Nucleation of superconductivity at a surface in a stepped magnetic field

The linearized Ginzburg–Landau operator H = −∂²/∂x² + (−i∂/∂y − A(x))² acts in the continuum half-plane, with ∂ψ/∂x = ½ψ at x = 0. The field B = A′ is 0 for 0 < x < 1 and 1 for x > 1, and A(0) = 0. Enclose E, the bottom of the spectrum.

Bounds are rounded outwards (lower ones down, upper ones up), and the least values of G and the parabolas' minima are rounded down. Gaps come from the printed numbers.

Here A = 0 and x − 1 in turn. For ψ = e^(iky)f(x), the potential for f is (A − k)², with lowest level E(k).

From above, take f = 6 + x − x² on 0 < x < 3, and 0 elsewhere.
x | ∫f² | ∫f′² | ∫Af² | ∫A²f²
0 to 1 | 1141/30 | 1/3 | 0 | 0
1 to 3 | 496/15 | 62/3 | 292/15 | 1808/105
The best k is ⟨A⟩ ≈ 0.2738, with energy 0.2954 + 0.2422 − 0.0750 + 0.2532 (the last from the boundary), so E ≤ 0.716.

At k = 0.3, for any continuous F, expanding ∫(f′ + Ff)² ≥ 0 bounds E(k) by the least of G = F′ − F² + (A − 0.3)².
x | F | G | least
0 to 0.25 | −0.5 + 0.72x | 0.56 + 0.72x − 0.5184x² | 0.560
0.25 to 0.5 | −0.47 + 0.6x | 0.4691 + 0.564x − 0.36x² | 0.587
0.5 to 0.75 | −0.43 + 0.52x | 0.4251 + 0.4472x − 0.2704x² | 0.581
0.75 to 1 | −0.4 + 0.48x | 0.41 + 0.384x − 0.2304x² | 0.563
1 to 1.25 | −0.56 + 0.64x | 2.0164 − 1.8832x + 0.5904x² | 0.584
1.25 to 1.5 | −0.66 + 0.72x | 1.9744 − 1.6496x + 0.4816x² | 0.583
1.5 to 1.75 | −0.66 + 0.72x | 1.9744 − 1.6496x + 0.4816x² | 0.561
1.75 to 2 | −0.66 + 0.72x | 1.9744 − 1.6496x + 0.4816x² | 0.562
2 to 2.25 | −0.58 + 0.68x | 2.0336 − 1.8112x + 0.5376x² | 0.561
2.25 to 2.5 | −0.31 + 0.56x | 2.1539 − 2.2528x + 0.6864x² | 0.560
above 2.5 | −1.41 + x | 0.7019 + 0.22x | 1.251
The boundary term has the right sign, as F(0) = −0.5 ≥ −0.5, so E(0.3) ≥ 0.560, against an uncertified estimate of 0.629.

Outside −2.5 ≤ k ≤ 2.5, |A − k| ≥ 2.5 for 0 ≤ x ≤ 1. Any zero of A − k then has 2.5 magnetic lengths of uniform field on each side. Cut out with Neumann ends, that oscillator starts above 0.98|B|, and the potential is higher everywhere else, so E(k) ≥ 0.98. In between, E(k) − k² is a minimum of functions linear in k, so it's concave and lies above its chords. Fine step potentials bound E(k) at each node:
k | E(k) ≥ | parabola below E back to the last node (rounded) | its minimum
−2.5 | 7.465 | – | –
0.2 | 0.635 | k² − 0.2296k + 0.6409 | 0.627 at 0.11
0.32 | 0.629 | k² − 0.5700k + 0.7090 | 0.627 at 0.29
0.5 | 0.653 | k² − 0.6867k + 0.7463 | 0.628 at 0.34
1 | 0.836 | k² − 1.1340k + 0.9700 | 0.648 at 0.57
1.7 | 0.985 | k² − 2.4871k + 2.3231 | 0.776 at 1.24
2.5 | 0.999 | k² − 4.1825k + 5.2053 | 0.831 at 2.09
The weakest stretch, −2.5 to 0.2, gives E ≥ 0.627.

Finite elements at k = 0.297 give E ≤ 0.629176. Adding nodes where the bound is weakest, with each E(k) bounded to five places:
nodes | weakest k | lower | gap/max abs(B) | seconds
2 | 0.65 | −2.5 | 3.1 | 0.4
4 | 1.70 | 0.35 | 0.28 | 0.6
7 | 0.11 | 0.62821 | 9.7e-4 | 1
11 | 0.29 | 0.629122 | 5.4e-5 | 2
With 11 nodes, the parabolas stay above the unrounded upper bound outside [0.28, 0.32], so any minimizing k lies there.

At k = 0.297, ⟨x⟩ ≈ 1.06, ⟨(A − k)²⟩ ≈ 0.192 and E″ ≈ 1.3, and the regions hold 0.5038 and 0.4962 of the state (uncertified). The band dips at least 0.370 below the bulk Landau level 1.